Temple and Lehmann bounds for a Navarro–Frenk–White halo in the s wave

In the continuum in three dimensions, H = −½∇² + V(r) (ħ = 1, unit mass), with V(r) = −2 ln(1 + r)/r. Bound the lowest level E with ℓ = 0, using N-term polynomials in r times r e^(−0.6r) or in r² times r e^(−0.15r²) as reduced radial functions. Errors are relative to the binding energy.

Bounds are rounded outwards (lower ones down, upper ones up), and Temple's parameter ρ is rounded down. Errors and the gap come from the printed numbers.

Temple's bound, E ≥ ⟨H⟩ − σ²/(ρ − ⟨H⟩) with σ² = ⟨H²⟩ − ⟨H⟩², follows from (H − E)(H − ρ) ≥ 0. It needs a ρ above ⟨H⟩ and no higher than the rest of this sector's spectrum. Interval arithmetic shows V ≥ −0.4894 − 1.305/r. That Coulomb potential, a constant plus ½[−b/r] with b = 2.61, adds ½[−b²/(2n + 2)²] to that constant for n nodes. It therefore has its second level at −0.4894 + ½[−(2.61/4)²] ≈ −0.7023, so take ρ = −0.71. For reference, node counting gives −0.90960977 < E < −0.90960976. The tables give the N-term Ritz upper bound, that state's variance and Temple bound, and Lehmann's lower bound. Brackets give errors from the middle of the node count's interval.

For u = r e^(−0.6r), Hu/u = 0.6/r − 0.18 − 2 ln(1 + r)/r. ⟨1/r⟩ = 3/5 = 0.6 and ⟨ln(1 + r)/r⟩ ≈ 0.53688786, so ⟨H⟩ ≈ −0.8937757. The square is 0.36/r² − 0.216/r + 0.0324 + 4 ln²(1 + r)/r² − 2.4 ln(1 + r)/r² + 0.72 ln(1 + r)/r, so ⟨H²⟩ ≈ 0.2592000 − 0.1296000 + 0.0324000 + 1.2160524 − 0.9088149 + 0.3865593 ≈ 0.8557968 and σ² ≈ 0.0569618. Temple subtracts 0.0569618/0.183776 ≈ 0.3100.
With u normalized and ru added, the matrices of 1, H and H² are S ≈ [[1, 2.5], [2.5, 8.33333]], H ≈ [[−0.893776, −2.19697], [−2.19697, −6.47675]] and G ≈ [[0.855797, 1.85627], [1.85627, 5.43695]]. From the unrounded entries, Ritz's equation is λ² + 1.41121λ + 0.461797 ≈ 0. Lehmann's bound, the best Temple bound in the span, is the root below ρ of det(G − ρH − λ(H − ρS)), here λ² − 0.370376λ − 1.29929 ≈ 0.
N | Ritz | its σ² | its Temple bound | Lehmann
1 | −0.8937 (1.7%) | 0.0570 | −1.204 (32%) | −1.204 (32%)
2 | −0.8955 (1.6%) | 0.0800 | −1.327 (46%) | −0.970 (6.6%)
3 | −0.9041 (0.61%) | 0.0242 | −1.029 (13%) | −0.927 (1.9%)
4 | −0.90874 (0.096%) | 0.00275 | −0.923 (1.5%) | −0.9124 (0.31%)
6 | −0.9096001 (0.0011%) | 0.000221 | −0.9108 (0.13%) | −0.90986 (0.028%)
8 | −0.9096061 (0.00040%) | 0.0000611 | −0.90992 (0.034%) | −0.909655 (0.0050%)
At N = 8 (1.0 s), the Ritz state's innermost 1% of probability carries 88% of σ², and its outermost 1% carries 2%. The node count's ρ = −0.585 would take Lehmann's bound to −0.909634 (0.0027%).

For u = r e^(−0.15r²), Hu/u = 0.45 − 0.045r² − 2 ln(1 + r)/r. ⟨r²⟩ = 5 and ⟨ln(1 + r)/r⟩ ≈ 0.562532764, so ⟨H⟩ ≈ −0.90006553. The square is 0.2025 − 0.0405r² + 0.002025r⁴ + 4 ln²(1 + r)/r² − 1.8 ln(1 + r)/r + 0.18r ln(1 + r), so ⟨H²⟩ ≈ 0.2025000 − 0.2025000 + 0.0843750 + 1.3037379 − 1.0125590 + 0.4441872 ≈ 0.8197411 and σ² ≈ 0.0096231. Temple subtracts 0.0096231/0.19007 ≈ 0.05063.
Adding r²u gives S ≈ [[1, 5], [5, 41.6667]], H ≈ [[−0.900066, −4.56041], [−4.56041, −30.7467]] and G ≈ [[0.819741, 4.19785], [4.19785, 25.6005]]. From the unrounded entries, Ritz's equation is λ² + 1.35872λ + 0.412601 ≈ 0. Lehmann's is λ² + 1.26663λ + 0.300355 ≈ 0.
N | Ritz | its σ² | its Temple bound | Lehmann
1 | −0.9000 (1.1%) | 0.00962 | −0.951 (4.6%) | −0.951 (4.6%)
2 | −0.9005 (1.0%) | 0.00972 | −0.952 (4.7%) | −0.951 (4.6%)
3 | −0.9085 (0.12%) | 0.00283 | −0.923 (1.5%) | −0.923 (1.5%)
4 | −0.9085 (0.12%) | 0.00264 | −0.922 (1.4%) | −0.921 (1.3%)
6 | −0.90935 (0.029%) | 0.00111 | −0.9150 (0.59%) | −0.9146 (0.55%)
8 | −0.909512 (0.011%) | 0.000596 | −0.9125 (0.32%) | −0.9124 (0.31%)
At N = 8 (1.3 s), the Ritz state's innermost 1% of probability carries 44% of σ², and its outermost 1% carries 4%.

With ρ = −0.71, the tables give at best −0.909655 ≤ E ≤ −0.9096061, a gap of 0.0054%.